Zero-range trimers of one atom each of ¹³³Cs, ⁸⁸Sr and ⁵³Cr

One atom each of ¹³³Cs, ⁸⁸Sr and ⁵³Cr are at rest in the continuum, with orbital angular momentum L = 0. Units are such that ħ²/2m = 53/133, 53/88 and 1. The ¹³³Cs–⁵³Cr and ⁸⁸Sr–⁵³Cr pairs alone have zero-range s-wave forces, which act only while the third particle's wave number q is below Λ = 1. The scattering length is a₁ = −30, −100, −3000, ∞, 5000, 300 or 40 for the first, with a₂ = ∞. Enclose the trimers' energies E = −B.

Bounds and ranges are rounded outwards (lower ends down, upper ends up), with λ and each entry of Schur's maximum rounded up. Percentage excesses and successive ratios come from the printed bounds.

Counting levels. Below the dimer threshold, the number of levels under −B equals the number of eigenvalues above 1 of the Skorniakov–Ter-Martirosian kernel K(q, q′) on 0 < q < Λ (Birman–Schwinger). With k = ħ²/2m, a pair ij and its spectator l have kinetic energy κp² + νq², where κ = kᵢ + kⱼ and ν = kₗ + kᵢkⱼ/κ, and d(q) is the pair's inverse scattering amplitude. Passing a particle k from a pair κ to a pair κ′ contributes w/(π sin φ) times the Legendre function Q₀(z) = artanh(1/z), where sin φ = k/√(κκ′) and w counts the exchanges:
¹³³Cs–⁵³Cr has κ = 186/133 and ν ≈ 0.8872, so d₁(q) = √(0.6344q² + (133/186)B) − 1/a₁;
⁸⁸Sr–⁵³Cr has κ = 141/88 and ν ≈ 0.7744, so d₂(q) = √(0.4833q² + (88/141)B) − 1/a₂;
w = 1 and sin φ ≈ 0.6680 give K₁₂ ≈ 0.4765 Q₀[((141/88)q² + (186/133)q′² + B)/(2qq′)]/√(d₁(q) d₂(q′)).
K is symmetric, and its other blocks vanish. These decimals are rounded, and everything is calculated from the unrounded κ, ν and sin φ.

Scale invariance. At B = 1/a = 0 and without the cut-off, each block multiplies q^(is − 1/2) by 2w sinh(φs)/[s sin 2φ cosh(πs/2)], with q measured in units of √κ. At s = 0 these form the matrix [0, 1.4717; 1.4717, 0], whose top eigenvalue is at most λ = 1.472. It falls to 1 at s₀ ∈ [0.62597, 0.62598], so when every a is infinite there is an Efimov tower, with energy ratios tending to exp(2π/s₀) ≈ 2.29×10⁴. Since Q₀ is positive and falls as B grows, Schur's test rules out levels below −B if d(q) ≥ λq√(ν/κ) for all q < Λ. Take a₁ = ∞. The worst q is Λ, so B ≤ max of κ(λΛ√(ν/κ) + 1/a)² − νΛ², that is of 1.04 and 0.904.

Sharper tests. A trace of K² or K⁴ below 1 also excludes levels. For two-sided bounds, K is interpolated at n Gauss points on each of about 9 panels (more at shallower depths). Analyticity bounds the error in the Hilbert–Schmidt norm by a δ ∝ 3⁻ⁿ, and no eigenvalue moves by more. For the lowest level:
test | B ≥ | B ≤ | its excess over the best lower bound | time
Schur's test | – | 1.04 | 1.1×10⁵% | <0.01 s
tr K² < 1 | – | 0.0236 | 2478% | 0.07 s
tr K⁴ < 1 | – | 0.00623 | 581% | 0.07 s
n = 7, δ ≈ 0.22 | – | 0.0186 | 1932% | 0.2 s
n = 10, δ ≈ 0.0081 | 0.00078 | 0.0011 | 20% | 0.1 s
n = 14, δ ≈ 0.00010 | 0.0009136 | 0.0009171 | 0.19% | 0.2 s
n = 19, δ ≈ 4.1×10⁻⁷ | 0.000915332 | 0.000915354 | 0.0024% | 0.2 s
At that level K's largest eigenvalues in size are about 1.000, −1.000, 0.437, −0.437 and −0.178; all but the 1 are slack in the traces. As the depth below threshold shrinks, the three highest eigenvalues rise (uncertified; the trace runs over all, unrounded):
depth | first | second | third | tr K²
0.09 | 0.4898 | 0.0801 | 0.0145 | 0.4931
0.009 | 0.7995 | 0.2476 | 0.0758 | 1.414
0.0009 | 1.001 | 0.4384 | 0.1787 | 2.467
9×10⁻⁵ | 1.129 | 0.6123 | 0.3006 | 3.541
9×10⁻⁶ | 1.214 | 0.7581 | 0.4251 | 4.618
9×10⁻⁸ | 1.312 | 0.9713 | 0.6498 | 6.773
9×10⁻¹⁰ | 1.364 | 1.109 | 0.8272 | 8.928

The spectrum, with n = 19 (14 for the last column) and up to five levels. Depths are measured from the threshold.
a₁ | threshold B | depths of the levels | any other is shallower than
−30 | 0 | none found | 9×10⁻¹⁰
−100 | 0 | [0.0004057, 0.0004058] | 9×10⁻¹⁰
−3000 | 0 | [0.0008954, 0.0008955] | 9×10⁻¹⁰
∞ | 0 | [0.00091533, 0.00091536]; [4.0002×10⁻⁸, 4.0007×10⁻⁸] | 9×10⁻¹⁰
5000 | 5.594×10⁻⁸ | [0.0009272, 0.0009274]; [1.010×10⁻⁷, 1.011×10⁻⁷] | 9×10⁻¹⁰
300 | 1.554×10⁻⁵ | [0.001109, 0.001110] | 2×10⁻⁹
40 | 0.0008741 | [0.002101, 0.002102] | 9×10⁻⁸
At a = ∞ successive ratios lie in [22879, 22883], against the limit of about 2.29×10⁴.